Inner projections for two electrons on a sphere

Two electrons on the surface of a sphere in ℝ³ have H = −½(∇₁² + ∇₂²) + V, with V = 1/r along the chord r, for unit radius. For a radius of 1 bohr the energy is E hartree. E is the third level of symmetry ¹P°, whose states are functions of r times z₁ + z₂.

Bounds are rounded outwards (lower ones down, upper ones up). Gaps come from the printed numbers.

Write the state as f(r) times the free state with orbital momenta 0 and 1. On f, H = 1 + K + V, and means ⟨…⟩ have the weight r(4 − r²) on [0, 2]. Here Krᵏ = ¼k(k + 4) rᵏ − k² rᵏ⁻², so Kr = −1/r + (5/4)r, Kr² = −4 + 3r², Kr³ = −9r + (21/4)r³ and Kr⁴ = −16r² + 8r⁴. Its levels are 0, 3, 8, 15, 24, … ⟨Krᵏ⟩ = 0 and ⟨r⟩ = 16/15 give ⟨r⁻¹⟩ = 4/3, ⟨r²⟩ = 4/3, ⟨r³⟩ = 64/35, ⟨r⁴⟩ = 8/3, ⟨r⁵⟩ = 256/63, ⟨r⁶⟩ = 32/5, ⟨r⁷⟩ = 1024/99, ⟨r⁸⟩ = 256/15 and ⟨r⁹⟩ = 4096/143.

Schwarz's inequality gives V ≥ |g⟩⟨g|/⟨g²/V⟩ for any g. Choosing g = (K − ε)f makes this weaker repulsion solvable: it lifts as many of K's levels above ε as the quadratic form G = ⟨fg⟩ + ⟨g²/V⟩ has negative directions. Try f = 1 − 2r² + (5/8)r⁴, with Kf = 8 − 16r² + 5r⁴ and 1/V = r:
⟨f²⟩ = ⟨1 − 4r² + (21/4)r⁴ − (5/2)r⁶ + (25/64)r⁸⟩ = 1 − 16/3 + 14 − 16 + 20/3 = 1/3
⟨rf²⟩ = ⟨r − 4r³ + (21/4)r⁵ − (5/2)r⁷ + (25/64)r⁹⟩ = 16/15 − 256/35 + 64/3 − 2560/99 + 1600/143 = 18736/45045.
So G = (18736/45045)(ε − 8)² − (1/3)(ε − 8), negative from 8.000 to 8.801. Hence E − 1 ≥ 8.801.

At ε = 9.573, one of three levels must be lifted:
f = 1 + 0.79334r − 1.3901r² − 2.2783r³ + 1.5845r⁴
g ≈ −0.79334/r − 4.0126 + 13.9017r − 16.2149r² + 9.84909r³ − 2.49242r⁴ (used unrounded)
⟨fg⟩ ≈ −0.867961
⟨g²/V⟩ ≈ 0.867833.
G ≈ −0.000128 < 0, so E − 1 ≥ 9.573. Bazley's projection on 3, 4, 8, 16 and 32 of K's eigenfunctions gives 9.017, 9.224, 9.430, 9.512 and 9.550.

Building f from the first n of 1, r, r², …, with Rayleigh–Ritz in the same, encloses E − 1. Gaps are relative to V's shift of this level, about 1.59.
n | lower | upper | gap | time
6 | 9.585229 | 9.585259 | 0.0019% | 20 ms
8 | 9.5852573121 | 9.5852573165 | 2.8×10⁻⁷% | 40 ms
So 10.5852573121 ≤ E ≤ 10.5852573165.